A moment bootstrap for the ionic t–V model on the three-leg ladder at n = 2/3

Spinless fermions move on an infinite one-dimensional lattice with sites A, B, C, D, E and F in each cell. Each cell's bonds, with the far end's cell offset in brackets, are of four types:
  α (legs): A–D, C–F, D–A(1), F–C(1)
  β (legs): B–E, E–B(1)
  γ (rungs): A–B, B–C
  δ (rungs): D–E, E–F
Coordination numbers are 3 for A, C, D and F, and 4 for B and E.

  H = Σ_bonds [−t T_ij + V n_i n_j] + Σ_sites ε n_i,

with T_ij = c†_i c_j + h.c. and n_i = c†_i c_i. Here t = 1 and V = 6; ε = −1 on A, C and E; ε = 1 on B, D and F. There are n = 2/3 fermions per site, or 4 per cell, and e is the ground-state energy per site. Which families of operators raise the lower bound on e most?

Bounds on e are rounded outwards (lower ones down, upper ones up). Gaps and percentages come from the rounded bounds.

For any operators O_a, the matrix ⟨O_a† O_b⟩ is positive semidefinite. The expectation values (moments) of a ground state averaged over the symmetries of H obey this. So the least energy of all symmetric moments that do, and that have the given density, is a lower bound, which a sum of squares certifies. Sites are named by position, so B1 is site B of cell 1. The equations of motion
  [c(A1), H] = −[c(D0) + c(A1) + c(B1) + c(D1)] + 6 [n(D0) + n(B1) + n(D1)] c(A1),
  [c(B1), H] = −[c(E0) + c(A1) + c(C1) + c(E1)] + c(B1) + 6 [n(E0) + n(A1) + n(C1) + n(E1)] c(B1),
  [c(D0), H] = −[c(A0) + c(E0) + c(A1)] + c(D0) + 6 [n(A0) + n(E0) + n(A1)] c(D0)
suggest which O to try.

Positive density matrices on single bonds, kept throughout, give e ≥ 1.81411. At that optimum the amplitudes g = ⟨c†_i c_j⟩ around site B have Σg² = 2 × 0.480² + 2 × 0.339² ≈ 0.691, above Pauli's limit ⟨n⟩(1 − ⟨n⟩) = 0.359 × 0.641 ≈ 0.230. Operators are taken from windows: those of radius 0 to 3, counted in bonds, around the sites B0 E0 hold 2, 8, 14 and 20 sites. Taking as O every c_i and c†_i in the largest window gives 2.26739. With windows of radius 0, 1, 2 and 3 this bound is 1.81411, 2.22138, 2.25386 and 2.26739.

Upper bounds come from trial states. Uncorrelated sites, filled at random so as to minimize just the on-site terms, have energy 3. A Hartree–Fock state in a doubled cell (densities that differ by up to 0.53 on equivalent sites) gives e ≤ 2.54590. Matrix-product states of bond dimension 16, 40 and 100 give e ≤ 2.54087, 2.53977 and 2.53955. A gap is the distance from a lower bound to 2.53955, relative to the energy 3 − 2.53955 = 0.46045 gained over the uncorrelated sites.

Each round now tries every remaining family and keeps the best. One-site operators fill the window of radius 3, and the others that of radius 2, which has 19 bonds. Here a pair i, j is a bond; a triple i, j, k is any three connected sites; l is two bonds from i; ñ_i = n_i − ½. Adjoints are included. The 6-site ρ is the density matrix of the sites A0 B0 C0 D0 E0 F0. A ground state also has ⟨[H, O]⟩ = 0, which is tried for number-conserving O of low degree whose equation needs no new moments. Each entry is the rise of the rounded lower bound, in percent of the distance 0.27216 from 2.26739 to the upper bound, and 0 stands for anything under 0.05.
family | new moments at first | round 1 | round 2 | round 3 | round 4
{n_i, c†_i c_j} | 197 | 42.0 | 1.6 | 0 | 0.1
c_i c_j | 50 | 12.6 | 0 | 0 | 0
ñ_i c_j | 307 | 86.6 | kept | kept | kept
ñ_i ñ_j | 47 | 0 | 0 | 0 | 0
c_i c_j c_k | 328 | 0 | 0.6 | 0 | 0
c†_i c_l | 194 | 0 | 0 | 0 | 0
c_i c_l | 112 | 0 | 0 | 0 | 0
ñ_i c_l | 544 | 0 | 10.1 | kept | kept
6-site ρ | 252 | 66.0 | 6.5 | 0.3 | 0.2
⟨[H, O]⟩ = 0 | 0 | no equations | 1.6 | 0.3 | kept
Once ñ_i c_j is in, the gain from ñ_i c_l grows from 0% to 10.1%. Once ñ_i c_j is in, the gain from ⟨[H, O]⟩ = 0 grows from 0% to 1.6%. Most of what 6-site ρ offered in round 1 is also supplied by ñ_i c_j. Most of what {n_i, c†_i c_j} offered in round 1 is also supplied by ñ_i c_j.

In the ladder each row adds to those above it. The last columns are some uncertified means at one optimum. Sums and limits use their unrounded values.
added | moments | largest matrix | seconds for this solve alone | lower bound | gap | T_ij on α | T_ij on β | n_i n_j on γ | T_ij on δ | n_i n_j on δ | Σg² | Pauli's limit
bonds only | 12 | 2 | <0.1 | 1.81411 | 158% | 0.480 | 0.960 | 0.180 | 0.679 | 0.320 | 0.691 | 0.230
c_i | 48 | 20 | <0.1 | 2.26739 | 59% | 0.311 | 0.402 | 0.165 | 0.392 | 0.335 | 0.131 | 0.205
ñ_i c_j | 355 | 58 | 0.2 | 2.50316 | 7.9% | 0.199 | 0.216 | 0.081 | 0.189 | 0.444 | 0.042 | 0.097
ñ_i c_l | 1233 | 114 | 2 | 2.53055 | 2.0% | 0.177 | 0.164 | 0.029 | 0.125 | 0.496 | 0.025 | 0.038
⟨[H, O]⟩ = 0 | 1233 | 114 | 2 | 2.53136 | 1.8% | 0.177 | 0.157 | 0.027 | 0.128 | 0.496 | 0.023 | 0.035
6-site ρ | 1388 | 114 | 2 | 2.53198 | 1.6% | 0.176 | 0.156 | 0.027 | 0.126 | 0.496 | 0.022 | 0.034

From the bound 2.53198 after round 4, leaving out ñ_i c_j costs 0.04072; c_i costs 0.02041; ñ_i c_l costs 0.00751; ⟨[H, O]⟩ = 0 costs 0.00067; 6-site ρ costs 0.00062.

The gap 0.00757 of the best bound splits among the terms of H by the difference of their uncertified means:
term | coefficient per site | mean in the bound | in the best trial state | part of the gap
n_i on A and C | −1/3 | 0.97261 | 0.97558 | −0.0010
n_i on B | 1/6 | 0.03524 | 0.02475 | −0.0017
n_i on D and F | 1/3 | 0.52722 | 0.52389 | −0.0011
n_i on E | −1/6 | 0.96510 | 0.97631 | −0.0019
T_ij on α bonds | −2/3 | 0.17579 | 0.16486 | 0.0073
n_i n_j on α bonds | 4 | 0.50220 | 0.50207 | −0.0005
T_ij on β bonds | −1/3 | 0.15634 | 0.14611 | 0.0034
n_i n_j on β bonds | 2 | 0.01934 | 0.01806 | −0.0026
T_ij on γ bonds | −1/3 | 0.14331 | 0.14042 | 0.0010
n_i n_j on γ bonds | 2 | 0.02707 | 0.01851 | −0.0171
T_ij on δ bonds | −1/3 | 0.12585 | 0.10998 | 0.0053
n_i n_j on δ bonds | 2 | 0.49642 | 0.50468 | 0.0165

Result: 2.53198 ≤ e ≤ 2.53955, a gap of 1.6%. The best mean-field energy found, 2.54590, is too high by 0.00635 to 0.01392.